Three proposed lower bounds for masses 3, 1 and ∞ and charges −1, −1/2 and 3

In the 3D continuum (ħ = 1), three particles with masses 3, 1 and ∞ and charges −1, −1/2 and 3 have
H = p₁²/6 + p₂²/2 + 1/(2r₁₂) − 3/r₁₃ − 3/(2r₂₃).
E is the bottom of the spectrum, with particle 3 fixed.
Test these claims.
(a) The exact ground state has ⟨1/r₁₂⟩ ≥ 1/(⟨r₁₃⟩ + ⟨r₂₃⟩), and 1s orbitals have ⟨r⟩ = 1/6 and 1, so E ≥ −117/8 + (1/2)/(1/6 + 1).
(b) 1/r₁₂ ≥ 1/(r₁₃ + r₂₃) ≥ (1/r₁₃ + 1/r₂₃)/4 lowers both attractions by 1/8, so E ≥ −3·(23/8)²/2 − (11/8)²/2.
(c) In exp(−9r₁₃ − 3r₂₃/2), H has a mean of −13.9034 and a variance of 0.4589. The continuum starts at −27/2, so by Temple's inequality E ≥ −13.9034 − 0.4589/(13.9034 − 27/2).

Final and intermediate bounds are rounded outwards (lower ones down, upper ones up) unless marked otherwise, with their coefficients rounded in the safe direction and a claim's variance up. The gap comes from the printed bounds.

1. A trial state. Any state's mean energy bounds E from above. Put r₁₂ = x + y, r₁₃ = x + z, r₂₃ = y + z, with volume r₁₂r₁₃r₂₃ dx dy dz. For the weight exp(−αx − βy − γz), let Π = αβγ. In units of 1/Π³, the overlap (the integral of 1) is 2(α + β + γ)(αβ + αγ + βγ) − 4Π, and the integral of 1/r₁₂ is 2α²β² + (α + β + γ)Π. By parts, ψ = e^(−F) has ⟨p²⟩ = ⟨∇²F⟩/2. Take ψ = exp(−9r₁₃/2 − r₂₃/2).
ψ² has (α, β, γ) = (9, 1, 10), Π = 90 and overlap 2·20·109 − 4·90 = 4000. 1/r₁₂ gives 2·9² + 1800 = 1962, 1/r₁₃ gives 2·90² + 1800 = 18000 and 1/r₂₃ gives 2·10² + 1800 = 2000.
Then p₁² gives (9/2)·18000 = 81000 and p₂² gives (1/2)·2000 = 1000. The kinetic energy is (1/6)·81000 + (1/2)·1000 = 14000 and the net attraction is −(1/2)·1962 + 3·18000 + (3/2)·2000 = 56019.
Multiplying the exponents by λ gives ⟨H⟩ ≤ 3.5λ² − 14.0047λ. At λ ≈ 2.001, E ≤ −14.0047²/(4·3.5) ≤ −14.009.

2. A bound that holds. Without 1/(2r₁₂) the ground state is exp(−9r₁₃ − 3r₂₃/2), at −27/2 − 9/8 = −117/8, and the next level is 27/32 higher. The bare ground state has ⟨r₁₂⟩ = 3/18 + 3/3 − (3·9² + 7·9·(3/2) + 3·(3/2)²)/(2·(21/2)³) ≤ 1.018, so by Cauchy–Schwarz 1/(2r₁₂) is at least (1/2)/1.018 times its projector. That lifts this one state and leaves the next level where it is.
E ≥ −117/8 + min((1/2)/1.018, 27/32) ≥ −14.134.

3. The claims.
(a) comes to −14.196 (rounded up). That's true, as E ≥ −14.134, but the argument fails. Those radii belong to the bare orbitals, and nothing here bounds the exact state's.
(b) comes to −13.344 (rounded down), and is false: the trial state lies at least 0.665 below it. The second inequality is reversed: at the radii 1/9 and 4/3 its sides are 0.692 and 2.44.
(c) comes to −15.040 (rounded up). That's true, as E ≥ −14.134, but the argument fails. Temple needs a lower bound on the second level, and the tail −1/r puts infinitely many levels below −27/2. Dropping the repulsion proves only that the second level is at least −441/32.

Result: −14.134 ≤ E ≤ −14.009. The gap is 0.89% of the trial state's total binding, 14.009.